A strict-correlation bound on the ground state of three electrons hopping on 5 sites of a face-centred cubic lattice

A finite lattice model has three spin-½ electrons, at most two per site. With coordinates in units of 1/√2, the sites are A (0,1,0), B (0,0,1), C (1,1,1), D (0,2,1), E (0,1,2). The screened pair energy 100 exp(−r/3)/r is rounded to w = 72, 44 at squared distances r² = 1, 2. A pair on one site has w = 210. An attraction −w to each of A, C and D (−210 on the site itself) gives the rounded site energies v = A −354, B −188, C −354, D −354, E −188. With n_i counting the particles on site i, the Hamiltonian is Ĥ = T + Σ v_i n_i + W, where W is the total repulsion and T hops with amplitude −t = −10 along the bonds AB, AC, AD, BC, BE, CD, CE, DE. E₀ is its lowest eigenvalue.

Bounds are rounded outwards (lower ones down, upper ones up). Gaps come from the printed numbers.

The pair energies are
    A   B   C   D   E
A 210  72  72  72  44
B     210  72  44  72
C         210  72  72
D             210  72
E                 210

Upper bounds. Without hopping, the best configuration (list of occupied sites) is ACD, with repulsion 72 + 72 + 72 = 216 and site energy −1062, so E₀ ≤ −846. A trial vector from diagonalizing 50 states of least |S_z| gives E₀ ≤ −854.00, with ⟨n⟩ = A 1.00, B 0.01, C 0.98, D 1.00, E 0.01. Gaps are relative to the 8.00 that hopping gains.

Lower bounds. For any potential u, Ĥ = (T + Σ (v_i + u_i) n_i) + (W − Σ u_i n_i). The first part describes free fermions, and is at least the sum of its lowest filled levels, which are rounded down here. The second is classical, and is at least its minimum over the 30 configurations.
1. Take u = 0. The filled levels sum to −2·375.52 − 344.61 = −1095.65. The classical minimum is 188, at ABD (tied with ABE, ACE, ADE, BCD and BDE). So E₀ ≥ −907.65 (gap 671%).
2. Take u = −v, which leaves bare hopping. The filled levels sum to −2·32.37 + 0.00 = −64.74. The classical minimum is 216 − 1062 = −846, at ACD. So E₀ ≥ −910.74 (gap 709%).
3. Take the mean field of the trial occupations, Σ_{j≠i} w_ij ⟨n_j⟩ + 105⟨n_i⟩, rounded and shifted: u = (61, 0, 60, 61, 0). The filled levels sum to −2·315.66 − 283.98 = −915.30. The classical minimum is 216 − 182 = 34, at ACD. So E₀ ≥ −881.30 (gap 341%).
4. Maximize over u, which is Kohn–Sham theory with the strictly correlated functional, and round: u = (29, 0, 28, 29, 0). The filled levels sum to −2·347.17 − 315.90 = −1010.24. The classical minimum is 188 − 58 = 130, at ABD (tied with ACD and ADE). So E₀ ≥ −880.24 (gap 328%).

Before u is rounded, mixtures of the free ground states and of the classical minima share one density, A 1.00, B 0.01, C 0.97, D 1.00, E 0.01 (uncertified; rounding makes them total 2.99). The gap of 26.24 has two sources: the trial vector lies 21.54 above step 4's sum of levels and 4.70 above its classical minimum. Eight of the vector's likeliest configurations are
configuration | repulsion W | Σu | W − Σu above its minimum | probability
ACD | 72 + 72 + 72 = 216 | 86 | 0 | 0.938
AAD | 210 + 72 + 72 = 354 | 87 | 137 | 0.0094
ADD | 72 + 72 + 210 = 354 | 87 | 137 | 0.0094
ABD | 72 + 72 + 44 = 188 | 58 | 0 | 0.0074
ADE | 72 + 44 + 72 = 188 | 58 | 0 | 0.0074
ACC | 72 + 72 + 210 = 354 | 85 | 139 | 0.0072
CCD | 210 + 72 + 72 = 354 | 85 | 139 | 0.0072
ACE | 72 + 44 + 72 = 188 | 57 | 1 | 0.0064

Changing the hopping, with u optimized anew and each gap relative to that hopping's gain:
t | E₀ ≥, with u = 0 | E₀ ≥, best u | E₀ ≤ | gap
2 | −880.2 | −852.173 | −846.296 | 1985%
5 | −890.0 | −862.06 | −847.91 | 741%
10 | −907.7 | −880.24 | −854.00 | 328%
15 | −927.0 | −899.98 | −864.53 | 191%
50 | −1093.7 | −1074.38 | −1019.16 | 32%
200 | −1999.0 | −1995.16 | −1935.05 | 5.5%